Diffusion coefficient of an exclusion process with longer or concerted jumps

Each site of an infinite chain is empty (0) or holds a particle (1). Strings of adjacent sites change at these rates:
0100 ⇌ 0010: 1 both ways
0101 ⇌ 0011: 1 both ways
1100 ⇌ 1010: 1 both ways
1101 ⇌ 1011: 1 both ways
1100 ⇌ 0011: 2 both ways
1110 ⇌ 0111: 1/2 both ways
In equilibrium the sites are independent, and 0, 1 have probabilities 3/4, 1/4. Particles are conserved, so there is no gap: if nothing else is conserved, hydrodynamics predicts that a wave of small wave number k relaxes at the rate Dk². Bound the Green–Kubo coefficient D.

Bounds are rounded outwards (lower ones down, upper ones up). Percentages come from the printed bounds, and the one after “at least” is rounded down.

The density is 1/4, and the particle number's variance per site is χ = 3/16. By the Varadhan–Spohn formula, Dχ is the infimum of ΣPc(d + δG)². The sum is over the forward moves, of probability P, rate c and particle displacement d, and δG is the change in any weighted count G of local patterns. G = 0 gives Dχ ≤ (27/256) + (9/256) + (9/256) + (3/256) + (9/256)(2)(16) + (3/256)(1/2)(9) = 699/512, so D ≤ 233/32.

Upper bounds. Let N count a pattern, with * for any site. Scaling one count optimally removes b²/A, where b = ΣPc·d·δG and A = ΣPc·δG². For G = N(1*11) − N(11*1), the flux Pc, in units of 1/2097152, splits by (d, δG) as (1, −1): 60480, (1, 0): 280896, (1, 1): 43200, (1, 2): 8640, (3, −2): 243, (3, −1): 2484, (3, 0): 6834, (3, 1): 2484, (3, 2): 243, (4, −2): 5184, (4, −1): 44928, (4, 0): 97344. The distinct gains from a pattern of up to 4 sites that contains no 0, alone or less its mirror image:
G | b | A | D ≤
N(1*11) | −27/512 | 0.06331 | 7.047
N(1*11) − N(11*1) | −27/256 | 0.10052 | 6.692

Lower bounds. Take other reversible rates a, of either sign, on the same moves, such that forward minus backward rates in a window equal h(window less its last site) − h(window less its first). Then ΣPa·δG = 0 for every G, and Cauchy–Schwarz gives Dχ ≥ (ΣPad)²/Σ(Pa²/c).
With each rule padded to 4 sites, take a = 1 for 0100→0010, 3 for 1101→1011, 4 for 1100→0011, 1 for 1110→0111, and otherwise 0. Then h = [*1*] + 3[*11] + [1*1] + 3[11*] − 3[111], where brackets test a pattern. So Dχ ≥ (189/256)²/(33/64), and D ≥ 5.637.
With each rule padded to 6 sites, take a = 2 for 001000→000100, 3 for 001001→000101, 3 for 101000→100100, 4 for 101001→100101, 1 for 001010→000110, −2 for 001011→000111, 2 for 101010→100110, −1 for 101011→100111, 1 for 011000→010100, 2 for 011001→010101, −2 for 111000→110100, −1 for 111001→110101, 9 for 011010→010110, 5 for 011011→010111, 5 for 111010→110110, 1 for 111011→110111, 13 for 011000→000110, 13 for 011001→000111, 13 for 111000→100110, 13 for 111001→100111, 3 for 011100→001110, 4 for 011101→001111, 4 for 111100→101110, 5 for 111101→101111. Then h = 2[**1**] + [**1*1] + 12[**11*] − 4[**111] − [*1**1] + 2[*1*1*] + 4[*1*11] + 12[*11**] − 14[*111*] + [*1111] − [1**1*] + [1*1**] − [1*111] + 4[11*1*] + [11*11] − 4[111**] − [111*1] + [1111*]. So Dχ ≥ (597/256)²/(9747/2048), and D ≥ 6.094.

Optimizing over all patterns, or all such rates, within a window:
sites | independent choices of a | D ≥ | D ≤ | seconds
2 | – | – | 7.282 | <0.01
3 | – | – | 7.282 | <0.01
4 | 4 | 5.644 | 6.692 | 0.01
5 | – | – | 6.681 | 0.02
6 | 8 | 6.103 | 6.650 | 0.08
7 | – | – | 6.639 | 0.5
8 | 24 | 6.506 | 6.635 | 2
10 | 86 | 6.587 | – | 1

So 6.587 ≤ D ≤ 6.635, a width of 0.72% of the upper bound. The uncorrelated estimate G = 0 is too high by at least 9.7%. With the same rates at other densities (a on 8 sites, G on 7):
density | bound from G = 0 | D ≥ | D ≤
1/28 | 2.108 | 2.079 | 2.084
1/10 | 3.925 | 3.737 | 3.767
1/2 | 10.13 | 8.771 | 9.052
3/4 | 9.532 | 8.755 | 8.936